Ground state of 11 particles with the Riesz repulsion 1/r² in a hard-walled disc

11 identical classical particles are confined to the disc ρ ≤ 1 in 2 dimensions. Each of the 55 pairs adds v = 1/r², with r the straight-line distance. Enclose the lowest energy E₀ over all configurations.

Bounds, including the cost of any other n, are rounded outwards (lower ones down, upper ones up) after allowing for numerical error, which can move even a round value. Gaps come from the printed bounds.

The tangent in r² at r = 1.48 gives v ≥ 0.91307 − 0.20843r² (rounded outwards). All points lie in a ball of squared radius 1, so Σ_pairs r² ≤ 121, and E₀ ≥ 24.9. A regular 11-gon at ρ = 1 has the distances 0.563, 1.081, 1.511, 1.819, 1.98. Unrounded, they give v = 3.150, 0.8553, 0.4377, 0.3021, 0.2552, so E₀ ≤ 55.01.

The best of 600 numerical descents (10 mirror lines), with its particles grouped by ρ, and with distances and energies from the unrounded positions:
particles | ρ | azimuths φ (°) | nearest r | Σv within
1 | 0 | – | 1 | 0
10 | 1 | 0 36 72 108 144 180 216 252 288 324 | 0.618 | 41.2500
Pairs between rows add 10.0000. The total, verified and rounded up, gives E₀ ≤ 51.2501.

Let K(x, x′) = Σ_m K_m(ρ, ρ′) cos m(φ − φ′). If each K_m is a positive semidefinite form in a few functions of ρ, then Σ_ij K, with i = j included, is a sum of squares. Subtracting it and sharing the one-body terms among the pairs gives E₀ ≥ 55 min [v − 2K(x, x′) + W(x) + W(x′)] with W = −K(x, x)/10. With functions adapted to the trial configuration above, a semidefinite program picks K at sampled positions, and the minimum is then bounded rigorously on small cells that cover all positions. Its dual, the relaxed optimum, is a pair distribution that no configuration need have. The table gives its (uncertified) particle count and mean ρ in zones cut midway between the rows above. Gaps are relative to 11a|v′(a)| = 57.6, with a = 0.618 the median nearest distance.
functions for m = 0, 1, … | relaxed optimum | lower bound | gap | seconds
3 1 1 | 0.01 at 0.27, 10.99 at 1 | 33.9 | 30% | 5.1
4 2 1 1 1 | 0.34 at ≈0, 10.66 at 1 | 46.23 | 8.7% | 5.4
5 3 2 2 2 1 1 1 | 1 at ≈0, 10 at 1 | 50.993 | 0.45% | 6.3
6 5 4 3 3 3 2 2 1 1 1 1 | 1 at ≈0, 10 at 1 | 51.2436 | 0.011% | 6.7

A harmonic costs nothing on a thin ring where its own sum vanishes. On the trial's largest row, the unrounded angles give Σ_ij cos m(φ − φ′) = 0, 0, 0, 0, 0, 0, 0, 0, 0, 100, 0 for m = 1 to 11. Most of the best kernel's gap of 0.0065 is lost in passing from sampled positions to whole cells.

The number n of particles with ρ < 0.5 is 1 in the trial and 1 in the best kernel's relaxed optimum. Once n is fixed, pairs with two, one or no particles there can have separate minima. For n = 1 a new kernel gives 10 × 0.8788774 + 45 × 0.9434619 ≥ 51.2445. One more kernel is made for n = 0 and one for n = 2 to 11 together (17 s in all), and each n takes the best bound from any kernel, the earlier ones included:
n | E, at least
0 | 53.8531
1 | 51.2445
2 | 52.3977
3 | 54.6858
4 to 11 | 57.0186
Every ground state thus has n = 1, and any other n costs at least 1.1 more. In all, 51.2445 ≤ E₀ ≤ 51.2501, a gap of 0.0097% against the tangent's 46%.